Anisotropic chiral Rabi model with a Stark term and a Kerr term: lowest level of a sector

A doublet (σz = ±1, σ₊ = σ₋† = |↑⟩⟨↓|) couples to untruncated oscillators a and b. In units of a's quantum,
H = a†a + 0.5b†b + 0.25σz + 0.5σz a†a + 0.2a†²a² + 0.6(aσ₊ + a†σ₋) + (b†σ₊ + bσ₋).
Enclose the lowest energy E among the states that H connects to |0,0,↓⟩ (no quanta in a, none in b).

Bounds are rounded outwards (lower ones down, upper ones up). Gaps, misses and percentage errors come from the printed numbers.

aσ₊ annihilates |0,0,↓⟩, and b†σ₊ and a†σ₋ alternately generate |0,0,↓⟩, |0,1,↑⟩, |1,1,↓⟩, |1,2,↑⟩, |2,2,↓⟩, …. In this chain d(n) = ⟨n|H|n⟩ and β(n) = ⟨n−1|H|n⟩², counting sites from 0.
|j,j,↓⟩: d(2j) = j + 0.5j − 0.25 − 0.5j + 0.2j(j−1) = 0.2j² + 0.8j − 0.25, β(2j) = 0.36j.
|j,j+1,↑⟩: d(2j+1) = j + 0.5(j+1) + 0.25 + 0.5j + 0.2j(j−1) = 0.2j² + 1.8j + 0.75, β(2j+1) = j+1.
Thus d = −0.25, 0.75, 0.75, 2.75, 2.15, 5.15, 3.95, 7.95, … and β = 0, 1, 0.36, 2, 0.72, 3, 1.08, 4, ….

For any weight q > 0, a link can lower the energy by at most qψ(n)² + (β/q)ψ(n−1)², by a completed square. So H ≥ diag R, with R(n) = d(n) − q(n) − β(n+1)/q(n+1) and q(0) = 0. The weights q(2j) = j and q(2j+1) = 1.25(j+1) give
R(2j) = 0.2j² + 0.8j − 0.25 − j − 0.8 = 0.2j² − 0.2j − 1.05,
R(2j+1) = 0.2j² + 1.8j + 0.75 − 1.25(j+1) − 0.36 = 0.2j² + 0.55j − 0.86.
So R = −1.05, −0.86, −1.05, −0.11, −0.65, … and E ≥ R(0) = −1.05.

Now keep sites 0 to 5 exact. For the tail, q(2j) = 1.2j and q(2j+1) = 1.6(j+1) give
R(2j) = 0.2j² + 0.8j − 0.25 − 1.2j − 0.625 = 0.2j² − 0.4j − 0.875,
R(2j+1) = 0.2j² + 1.8j + 0.75 − 1.6(j+1) − 0.3 = 0.2j² + 0.2j − 1.15.
Beyond site 5, R(n) ≥ R(6) = −0.275 ≥ x = −0.967, so there the pivots of H − x, eliminated inwards by p(n) = d(n) − x − β(n+1)/p(n+1), are at least q(n). From q(6) = 3.6, rounding down:
p(5): 6.117 − 1.08/3.6 → 5.817
p(4): 3.117 − 3/5.817 → 2.601
p(3): 3.717 − 0.72/2.601 → 3.44
p(2): 1.717 − 2/3.44 → 1.135
p(1): 1.717 − 0.36/1.135 → 1.399
p(0): 0.717 − 1/1.399 → 0.002
All are positive, so E ≥ −0.967. The state ψ = (50, −36, 19, −8, 3, −1) has Σψ² = 4231 and Σdψ² = −625 + 972 + 270.75 + 176 + 19.35 + 5.15 = 818.25, and the links subtract 2(1800√1 + 684√0.36 + 152√2 + 24√0.72 + 3√3) ≥ 4901.8, so ⟨H⟩ ≤ (818.25 − 4901.8)/4231 ≤ −0.965.

The coupling lowers the level by S = d(0) − E ≈ 0.715. Each row is a separate certificate, whose pivots keep more digits than the worked ones.
last site kept | lower (pivots) | upper (chain cut there) | gap/S | time
1 | −1.08 (tail) | −0.86 | 0.31 | 3 ms
2 | −0.970 | −0.931 | 0.055 | 3 ms
3 | −0.9658 | −0.9618 | 0.0056 | 3 ms
5 | −0.965386 | −0.965347 | 5.5e-5 | 3 ms
6 | −0.9653792 | −0.9653749 | 6.0e-6 | 5 ms
8 | −0.9653779201 | −0.9653779126 | 1.0e-8 | 4 ms
(tail): set by the least R further out.

The bound −1.05 misses by 12% of S, of which 85% is ⟨R⟩ − R(0) and 15% the dropped squares. Uncertified, ⟨a†a⟩ ≈ 0.103, ⟨b†b⟩ ≈ 0.422 and ⟨σz⟩ ≈ −0.362.

Second-order perturbation theory about site 0 gives −0.25 − 1/1 ≈ −1.250, which is too low by 40% of S. Fourth order adds (1/1²)(1/1 − 0.36/1) ≈ 0.640, and the sum, −0.610, is too high by 50% of S.

With the couplings scaled by λ, new round weights, and the miss and S taken from each row's upper bound:
λ | bound from the least R | E | its miss/S
0.25 | −0.31250 | [−0.31021, −0.31020] | 3.8%
0.5 | −0.5000 | [−0.4702, −0.4701] | 14%
1.5 | −1.750 | [−1.608, −1.607] | 11%
2 | −2.4500 | [−2.3762, −2.3761] | 3.5%
3 | −4.510 | [−4.270, −4.269] | 6.0%